A moment bootstrap for the ionic Hubbard model on the square lattice with flux π at n = 5/8

Spin-½ electrons move on an infinite two-dimensional lattice with sites A, B, C and D in each cell. Each cell's bonds, with the far end's cell offset in brackets, are A–B, A–C, C–D, B–A(1,0), D–C(1,0), C–A(0,1), with t = 1; B–D, D–B(0,1), with t = −1. Each site has four bonds.

  H = −Σ_bonds t T_ij + Σ_sites [U d_i + ε n_i],

with T_ij = Σ_σ (c†_iσ c_jσ + h.c.), n_i = n_i↑ + n_i↓ and d_i = n_i↑ n_i↓. Here U = 4; ε = −2 on A and D; ε = 2 on B and C. There are n = 5/8 electrons per site, or 5/2 per cell, and e is the ground-state energy per site. Which families of operators raise the lower bound on e most?

Bounds on e are rounded outwards (lower ones down, upper ones up). Gaps and percentages come from the rounded bounds.

For any operators O_a, the matrix ⟨O_a† O_b⟩ is positive semidefinite. The expectation values (moments) of a ground state averaged over the symmetries of H obey this. So the least energy of all symmetric moments that do, and that have the given density, is a lower bound, which a sum of squares certifies. Symmetries may change signs of c, so within a type a hopping on a bond of opposite t counts with a minus sign. Sites are named by position, so B10 is site B of cell (1,0). The equations of motion
  [c↑(A11), H] = −[c↑(B01) + c↑(C10) + c↑(B11) + c↑(C11)] − 2 c↑(A11) + 4 n↓(A11) c↑(A11),
  [c↑(B01), H] = [c↑(D00) + c↑(D01)] − [c↑(A01) + c↑(A11)] + 2 c↑(B01) + 4 n↓(B01) c↑(B01)
suggest which O to try.

Positive density matrices on single bonds, kept throughout, give e ≥ −2.5317. At that optimum the amplitudes g = ⟨c†_i↑ c_j↑⟩ around site A have Σg² = 4 × 0.2845² ≈ 0.324, above Pauli's limit ⟨n↑⟩(1 − ⟨n↑⟩) = 0.433 × 0.567 ≈ 0.246. Operators are taken from windows: those of radius 0 to 3, counted in bonds, around the sites A00 B00 hold 2, 8, 18 and 32 sites. Taking as O every c_i and c†_i in the largest window gives −1.8648. That optimum has Σg² = 4 × 0.155² ≈ 0.096. The site is empty, spin up, spin down or doubly occupied with probabilities 0.059, 0.4645, 0.4645 and 0.012, for which Cauchy–Schwarz allows 0.4645(√0.059 + √0.012)² ≈ 0.058, so no state has these moments. Adding b_iσ = (2n_i,−σ − 1)c_iσ gives −1.6916. With windows of radius 0, 1, 2 and 3 this bound is −2.5317, −1.7575, −1.7009 and −1.6916.

Upper bounds come from trial states. Uncorrelated sites, filled at random so as to minimize just the on-site terms, have energy −0.75. A Hartree–Fock state (local spins up to 0.35, a net spin of 0.19 per site) gives e ≤ −1.4815. Separate strips holding 7/8 of the bonds, in matrix-product states of bond dimension 50, give e ≤ −1.4444. A gap is the distance from a lower bound to −1.4815, relative to the energy −0.75 + 1.4815 = 0.7315 gained over the uncorrelated sites.

Each round now tries every remaining family and keeps the best. One-site operators fill the window of radius 2, and the others that of radius 1, which has 9 bonds. Here a pair i, j is a bond; a triple i, j, k is any three connected sites; l is two bonds from i; ñ_i = n_i − 1; S is the spin. Adjoints and all spin components are included. The 4-site ρ is the density matrix of the sites A00 B00 C00 D00. A ground state also has ⟨[H, O]⟩ = 0, which is tried for number-conserving O of low degree whose equation needs no new moments. Trials above a size limit were skipped. Each entry is the rise of the rounded lower bound, in percent of the distance 0.2101 from −1.6916 to the upper bound, and 0 stands for anything under 0.05.
family | new moments at first | round 1 | round 2 | round 3 | round 4 | round 5 | round 6
{n_i, n_i², S_i, c†_i c_j} | 154 | 4.9 | 0 | 0 | 0 | 0 | not tried
{c_i c_i, c_i c_j} | 53 | 0 | 0 | 0 | 0 | 0 | not tried
ñ_i c_j | 148 | 12.1 | 1.0 | 0.9 | 1.0 | kept | kept
S_i c_j | 168 | 38.5 | kept | kept | kept | kept | kept
c†_i c_j c_j | 148 | 0.3 | 0.6 | 0.7 | 0.3 | 0.6 | kept
{c†_i b_j, b†_i b_j} | 231 | 0 | 0 | 0 | 0 | 0 | not tried
S_i b_j | 168 | 22.6 | 1.2 | 1.6 | kept | kept | kept
ñ_i b_j | 148 | 6.7 | 0.7 | 0.5 | 0.7 | 0.2 | not tried
ñ_i ñ_j c_k | 911 | 0 | 0 | not tried | not tried | not tried | not tried
c_i c_j c_k | 241 | 0 | 0 | 0 | 0 | 0 | not tried
c_i c_l | 49 | 0 | 0 | 0 | 0 | 0 | not tried
S_i c_l | 308 | 0.7 | 1.4 | kept | kept | kept | kept
4-site ρ | 268 | 4.6 | 0 | 0.1 | 0.2 | 0.1 | not tried
⟨[H, O]⟩ = 0 | 0 | 8.7 | 0.9 | 0.7 | 0.4 | 0.3 | 1.0
Once c†_i c_j c_j is in, the gain from ⟨[H, O]⟩ = 0 grows from 0.3% to 1.0%. Most of what S_i b_j offered in round 1 is also supplied by S_i c_j. Most of what ñ_i c_j offered in round 1 is also supplied by S_i c_j.

In the ladder each row adds to those above it. The last columns are some uncertified means at one optimum. Sums and limits use their unrounded values.
added | moments | largest matrix | seconds for this solve alone | lower bound | gap | d_i on A and D | n_i on A and D | n_i on B and C | T_ij | S_i·S_j | Σg² | its Cauchy–Schwarz limit
bonds only | 14 | 4 | <0.1 | −2.5317 | 144% | 0.094 | 0.866 | 0.384 | 1.138 | −0.102 | 0.324 | 0.208
c_i | 33 | 32 | <0.1 | −1.8648 | 52% | 0.012 | 0.954 | 0.297 | 0.619 | −0.176 | 0.096 | 0.058
b_i | 84 | 64 | 0.1 | −1.6916 | 29% | 0.043 | 0.949 | 0.301 | 0.568 | −0.144 | 0.081 | 0.113
S_i c_j | 252 | 82 | 0.4 | −1.6107 | 18% | 0.094 | 0.961 | 0.289 | 0.569 | −0.056 | 0.081 | 0.174
S_i c_l | 632 | 106 | 1 | −1.6078 | 17% | 0.093 | 0.960 | 0.290 | 0.568 | −0.046 | 0.081 | 0.173
S_i b_j | 966 | 124 | 3 | −1.6044 | 17% | 0.094 | 0.961 | 0.289 | 0.567 | −0.044 | 0.080 | 0.174
ñ_i c_j | 1250 | 142 | 5 | −1.6023 | 17% | 0.096 | 0.962 | 0.288 | 0.567 | −0.044 | 0.080 | 0.176
c†_i c_j c_j | 1568 | 160 | 8 | −1.6010 | 16% | 0.096 | 0.962 | 0.288 | 0.566 | −0.042 | 0.080 | 0.175
⟨[H, O]⟩ = 0 | 1568 | 160 | 8 | −1.5988 | 16% | 0.101 | 0.966 | 0.284 | 0.567 | −0.042 | 0.080 | 0.180

From the bound −1.5988 after round 6, leaving out c_i costs 0.1368; b_i costs 0.1063; S_i c_j costs 0.0280; ñ_i c_j costs 0.0040; S_i c_l costs 0.0030; c†_i c_j c_j costs 0.0029; ⟨[H, O]⟩ = 0 costs 0.0022; S_i b_j costs 0.0019.

The gap 0.1173 of the best bound splits among the terms of H by the difference of their uncertified means (each T as on the first bond of its type):
term | coefficient per site | mean in the bound | in the best trial state | part of the gap
d_i on A and D | 2 | 0.1012 | 0.1305 | 0.059
n_i on A and D | −1 | 0.9661 | 1.0063 | −0.040
d_i on B and C | 2 | 0.0075 | 0.0142 | 0.013
n_i on B and C | 1 | 0.2839 | 0.2437 | −0.040
T_ij | −2 | 0.5669 | 0.5042 | 0.125

Result: −1.5988 ≤ e ≤ −1.4815, a gap of 16%.